Bounds on the magnetization curve of the spin-1/2 Heisenberg antiferromagnet on the kagome lattice with bonds across the hexagons, J = (1/2, 1)

Spins 1/2 sit on the infinite kagome lattice with bonds across the hexagons. Its 2D cell has three sites (A1 to A3), and A2(0,1) is A2 shifted by (0,1) cells. Each cell's nine bonds form two symmetry classes:
class 1, J₁ = 1/2: A1–A2, A1–A2(0,1), A1–A3, A1–A3(−1,1), A2–A3, A2–A3(−1,0) (making a connected net)
class 2, J₂ = 1: A1–A1(1,0), A2–A2(1,−1), A3–A3(0,1) (diameters of the hexagons, making chains)
H = Σ J Sᵢ·Sⱼ − h Σ Sᶻᵢ counts each bond once, with ħ = 1. Bound the ground-state energy per site e at every h ≥ 0, and the field h* at which all spins become polarized.

Decimal bounds and ranges are rounded outwards (lower ends down, upper ends up). Gaps come from the rounded bounds.

Let c₁, c₂ be the mean of ⟨S·S⟩ over each class, and m that of ⟨Sᶻ⟩. Then e = c₁ + c₂ − hm. A piece with total spin T has Tᶻ ≤ T, so any rising line under its levels, plotted against T, is an operator inequality in Tᶻ. Averaged over the piece's symmetry copies, it holds for these means in any state. S₁, S₂, … are a piece's spins as listed, and a sum of spins shares its letter with its quantum number.

The bond A1–A2 has levels −3/4, 1/4 at T = 0, 1, so c₁ ≥ max[−3/4, 2m − 3/4].
The bond A1–A1(1,0) likewise gives c₂ ≥ max[−3/4, 2m − 3/4].
(a) On the triangle {A1, A2, A3}, T = S₁+S₂+S₃ gives S₁·S₂ + S₁·S₃ + S₂·S₃ = (1/2)T(T+1) − 9/8. Its lowest level for each T is −3/4, 3/4 at T = 1/2, 3/2, and Tᶻ averages to 3m. So
  3c₁ ≥ max[−3/4, (9/2)m − 3/2].
(b) On the 5-site piece {A1, A1(1,0), A1(−1,0), A2, A3}, K = S₄+S₅, L = S₂+S₃+K and T = S₁+L give 2S₁·L + S₄·S₅ = T(T+1) − L(L+1) + (1/2)K(K+1) − 3/2. Its lowest level for each T is −11/4, −11/4, 9/4 at T = 1/2, 3/2, 5/2, and Tᶻ averages to 5m. So
  5c₁ + 4c₂ ≥ max[−11/4, 25m − 41/4].

Minimizing e under these, with c₁ ≤ 1/4, c₂ ≤ 1/4 and |m| ≤ 1/2, gives a broken line:
h | optimal c₁, c₂ | optimal m | e ≥
0 to 2/5 | 1/20, −3/4 | 0 | −7/10
2/5 to 7/2 | −29/124, −49/124 | 11/62 | −39/62 − (11/62)h
above 7/2 | 1/4, 1/4 | 1/2 | 1/2 − (1/2)h
As e is concave in h, and its slope is at least −1/2, only the corners need proof, each by a positive combination of the inequalities:
  h = 0: e = (1/5)c₂ + (1/5)(5c₁ + 4c₂) ≥ −3/20 − 11/20 = −7/10
  h = 2/5: e = (1/5)(c₂ − 2m) + (1/5)(5c₁ + 4c₂) ≥ −3/20 − 11/20 = −7/10
  h = 7/2: e = (c₂ − 2m) + (1/2)(2c₁ − 3m) ≥ −3/4 − 1/2 = −5/4

Trial states give upper bounds. In the cone state the spins have azimuth 0° at A1, 120° at A2, 240° at A3, advancing by 240° and 120° per cell along the axes, and one polar angle θ. So e ≤ −(1/4) sin²θ + (1/2) cos²θ − (1/2)h cos θ, which is least at cos θ = (1/3)h, up to 1.
State 1 has all spins up: c₁ = 1/4, c₂ = 1/4 and m = 1/2, so e ≤ 1/2 − (1/2)h.

The pieces are added one at a time below. Gaps are relative to 0.250, the size of the trial energy at h = 0. The last column is what the inequalities allow once e is at most the trial energy, before that is rounded.
h | e ≥ from bonds | with (a) | with (b) | e ≤ | gap | m over its saturated value
0 | −1.500 | −1.000 | −0.700 | −0.250 (cone) | 180% | ≤ 0.58
0.5 | −1.500 | −1.000 | −0.718 | −0.270 (cone) | 179% | ≤ 0.66
1 | −1.500 | −1.000 | −0.807 | −0.333 (cone) | 190% | ≤ 0.74
1.5 | −1.500 | −1.000 | −0.896 | −0.437 (cone) | 184% | ≤ 0.82
2 | −1.500 | −1.000 | −0.984 | −0.583 (cone) | 160% | ≤ 0.89
2.5 | −1.500 | −1.084 | −1.073 | −0.770 (cone) | 121% | 0.06 to 0.96
3 | −1.500 | −1.167 | −1.162 | −1.000 (state 1) | 65% | 0.23 to 1.00

Above h = 7/2 the lower bound equals the polarized state's energy, so h* ≤ 7/2 = 3.5. The cone is lower than that state up to h = 3. Small tilts εu, with u = 1, −1, 0 on A1, A2, A3 and reversed with each step along the first axis, do better. As Σ(uᵢ − uⱼ)² is 12 and 8 by class, they change a cell's energy by ε²/2 times hΣSᵢuᵢ² − ΣJSᵢSⱼ(uᵢ − uⱼ)² = h − 7/2, which is negative for h < 7/2. So h* = 7/2 exactly.